Two electrons in an elliptic quantum dot

Two electrons in a trap with frequencies 1 and 3 have the relative Hamiltonian H = p² + ¼[x² + 9y²] + λ/r on ℝ², in oscillator units, with λ = 2. E₁ ≤ E₂ ≤ … are its singlet levels that are odd in x and odd in y.

Bounds, including ρ, are rounded outwards (lower ones down, upper ones up). Gaps come from the printed numbers.

At λ = 0, the levels (i + ½) + 3(j + ½), with i odd and j odd, begin with 6 at (1, 1), 8 at (3, 1), 10 at (5, 1), 12 at (1, 3), 12 at (7, 1) and 14 at (3, 3). The tangent 2/r ≥ 3/2.2 − r²/2.2³ takes 0.37566 off each squared trap frequency, leaving modes 0.7902 and 2.9367. So E₁ ≥ 6.953 from 1.3636 + 1.5 × 0.7902 + 1.5 × 2.9367 and E₂ ≥ 8.534 from 1.3636 + 3.5 × 0.7902 + 1.5 × 2.9367.

Trial functions are rᵏ sin lθ exp(−0.425r²), with θ the angle from the x axis and |l| ≤ k ≤ D. H sends rᵏ to (l² − k²)rᵏ⁻² + λrᵏ⁻¹ + (1.7k + 1.7)rᵏ + (1.5275 − 2 cos²θ)rᵏ⁺², and between l = 2, 4 and 6, cos²θ has diagonal 1/2, 1/2, 1/2 and couplings 1/4 and 1/4.

Levels rise with λ, and if Eₙ₊₁ ≥ ρ, a state with mean η < ρ and variance σ² proves Eₙ ≥ η − σ²/(ρ − η). So start from E₆ ≥ 14, and raise λ while the Ritz value of E₅ (D = 28) stays under that.
λ | Ritz values just below η | η − σ²/(ρ − η) | from here on
2 | 7.12, 8.93, 10.82, 12.73 | 12.9899 − (2.3×10⁻⁶)/(14 − 12.9899) | E₅ ≥ 12.989
2 | 7.12, 8.93, 10.82 | 12.7348 − (5.1×10⁻⁵)/(12.989 − 12.7348) | E₄ ≥ 12.734

At λ = 2, take ρ = 12.734. On the lowest three Ritz vectors, each negative eigenvalue μ of H − ρ against (H − ρ)² gives one of Lehmann's lower bounds ρ + 1/μ, from E₃ down. E₁'s gap is relative to its Coulomb shift 1.12.
D | functions | E₃ | E₂ | E₁ | σ² for E₁ | gap | time
4 | 4 | [8.38, 14.75] | [6.93, 10.55] | ≤ 7.368 | 1.7 | – | 5 ms
6 | 9 | [9.09, 12.96] | [7.07, 9.44] | ≤ 7.169 | 0.52 | – | 7 ms
8 | 16 | [9.30, 11.63] | [7.37, 9.08] | [7.033, 7.126] | 0.12 | 8.3% | 10 ms
12 | 36 | [10.41, 10.91] | [8.904, 8.939] | [7.11554, 7.11625] | 0.0037 | 0.063% | 20 ms
16 | 64 | [10.783, 10.823] | [8.93076, 8.93175] | [7.116063, 7.116076] | 6.6×10⁻⁵ | 0.0012% | 30 ms
24 | 144 | [10.818584, 10.818623] | [8.93159291, 8.93159327] | [7.116072888, 7.116072891] | 1.0×10⁻⁸ | 2.7×10⁻⁷% | 80 ms
For E₁ alone, ρ = 8.534 would have served too. E₁'s trial state has weights 0.7181, 0.2338, 0.0416, 0.0057, 0.0007 in l = 2, 4, 6, 8, 10, and under 0.0001 in each other l.